A moment hierarchy for spins 5/2 on a polyhedron of 12 triangles and 3 quadrilaterals

All 11 sites have spin s = 5/2. H = Σ J Sᵢ·Sⱼ over 24 bonds:
J = 1 on the path 1–2–…–11, 1–3, 1–7, 2–4, 2–6, 2–7, 3–7, 3–8, 4–11, 5–9, 5–10, 5–11, 6–9, 8–11, 9–11
It has 3.6×10⁸ states and 12 site symmetries. Enclose its ground-state energy E₀.

Bounds are rounded outwards (lower ones down, upper ones up). Gaps and percentages come from the printed bounds.

Luttinger–Tisza. As a matrix, J + diag(μ) ⪰ 0 for μ = 2.41 on {1,10}, 1.59 on {2,3,5,7,9,11} and 3.43 on {4,6,8}. Then H + ½Σ μSᵢ² is a sum of squares, and E₀ ≥ −½Σ μ s(s+1) = −½(2×2.41×8.75 + 6×1.59×8.75 + 3×3.43×8.75) ≥ −107.844. With s² instead, unentangled states have ⟨H⟩ ≥ −77.032.

Or split H into solvable pieces and their symmetry images, and add up the minima. S(A) sums the spins on the sites A:
  S₄·S(2,3,5,11) ≥ −(5/2)×(10 + 1) = −27.5; likewise S₆·S(2,5,7,9) and S₈·S(3,7,9,11)
  0.5 S(1,2,3,7)² ≥ 0; likewise S(5,9,10,11)²
Subtract the squares' s(s+1) terms, 4×8.75 = 35. So E₀ ≥ −3×27.5 − 35 = −117.5. Luttinger–Tisza's optimum would make S₄·S(2,3,5,11) ≈ −30.0, below its minimum.

From above, couple spins of sizes a and b to c (a ⊗ b → c), step by step. In a coupled state Sᵢ acts as gᵢS(A) (projection theorem), with g = 1 at first. Joining A to B adds the energy K times the product S(A)·S(B), where K = Σ J gᵢgⱼ over the bonds between them:
  Align S(1,4,6,10) to 10: g = 1/4.
  Align S(2,5) to 5: g = 1/2.
  Align S(3,7,9,11) to 10: g = 1/4, inner bonds 2×1×6.25 = 12.5.
  S(1,4,6,10) with S(2,5), 10 ⊗ 5 → 7: product (56 − 110 − 30)/2 = −42, K = 6×1×(1/4)×(1/2) = 0.75, energy −31.5; g scales by (110 − 42)/56 = 17/14 and −3/14.
  S(3,7,9,11) with S₈, 10 ⊗ 5/2 → 15/2: product (63.75 − 110 − 8.75)/2 = −27.5, K = 4×1×(1/4) = 1, energy −27.5; g scales by (110 − 27.5)/63.75 = 22/17 and −5/17.
  S(1,2,4,5,6,10) with S(3,7,8,9,11), 7 ⊗ 15/2 → 1/2: product (0.75 − 56 − 63.75)/2 = −59.5, K = 8×1×(17/56)×(11/34) + 4×1×(−3/28)×(11/34) = 11/17, energy −38.5.
So E₀ ≤ 12.5 − 31.5 − 27.5 − 38.5 = −85, with S = 1/2.

Matrix-product states of spin 1/2 keeping 10, 30, 100 and 300 multiplets (7 s) certify E₀ ≤ −87.176, −88.313, −88.592 and −88.599. From below, minimize ⟨H⟩ over moments that obey ⟨O†O⟩ ≥ 0 for O in a growing span of operators, and two commutator conditions that any ground state meets. Quadratics are Sᵢ·Sⱼ, Sᵢ×Sⱼ and the symmetric traceless tensors SᵢᵃSⱼᵇ (also with i = j). Gaps are relative to the best trial energy, −88.599:
  the identity and the 11 spins, which is Luttinger–Tisza with the best μ (10 moments, <0.1 s): E₀ ≥ −107.563, gap 21%
  + quadratics on the 24 bonds (104 moments, <0.1 s): E₀ ≥ −90.821, gap 2.5%
  + quadratics on 48 pairs within distance 2 (175 moments, 0.1 s): E₀ ≥ −89.872, gap 1.4%
  + quadratics on all 55 pairs (181 moments, 0.2 s): E₀ ≥ −89.768, gap 1.3%
  + ⟨[H, Sᵢ·Sⱼ×Sₖ]⟩ = 0 (181 moments, 0.1 s): E₀ ≥ −89.754, gap 1.3%
  + ⟨[O†, [H, O]]⟩ ≥ 0 (181 moments, 0.6 s): E₀ ≥ −89.621, gap 1.2%
  + Sᵢ(Sⱼ·Sₖ) and Sᵢ·Sⱼ×Sₖ on connected sites (1416 moments, 3 s): E₀ ≥ −89.112, gap 0.58%
So −8.1011 ≤ E₀/11 ≤ −8.0544. Entanglement gains at least −77.032 + 88.599 = 11.567, and the enclosure's width, 0.513, is 4.4% of that.

The quadratics gain 17.795 in reaching −89.768. That bound falls to −91.903 (12% of the gain lost) without Sᵢ·Sⱼ, falls to −103.908 (79% of the gain lost) without Sᵢ×Sⱼ and falls to −89.775 (under 1% of the gain lost) without the tensors.

Uncertified mean ⟨Sᵢ·Sⱼ⟩ in the last relaxation (trial state in brackets), for 52 of the 55 pairs:
  distance 1: −5.64 (−5.90) on 6 pairs like 1–2, 2.50 (3.17) on 6 pairs like 2–3, −5.86 (−6.02) on 12 pairs like 2–4
  distance 2: 5.53 (5.63) on 6 pairs like 1–4, 5.89 (5.94) on 3 pairs like 2–5, −2.78 (−3.39) on 6 pairs like 2–8, 2.60 (3.17) on 6 pairs like 2–9
  distance 3: −4.71 (−4.94) on 6 pairs like 1–5
  distance 4: 5.70 (5.69) on 1–10
The pieces' gap of 33% arises as the trial state's unrounded correlations give S₄·S(2,3,5,11) ≈ −24.1 against −27.5 and 0.5 S(1,2,3,7)² ≈ 9.3 against 0.

With ⟨H⟩ at most the trial energy, quadratics and commutators certify that in any ground state ⟨Sᵢ·Sⱼ⟩, averaged over the 6 pairs like 2–3, is in [0.7, 4.28], out of [−8.75, 6.25]. Likewise S(S+1) ≤ 3.8, so the total spin is at most 3/2.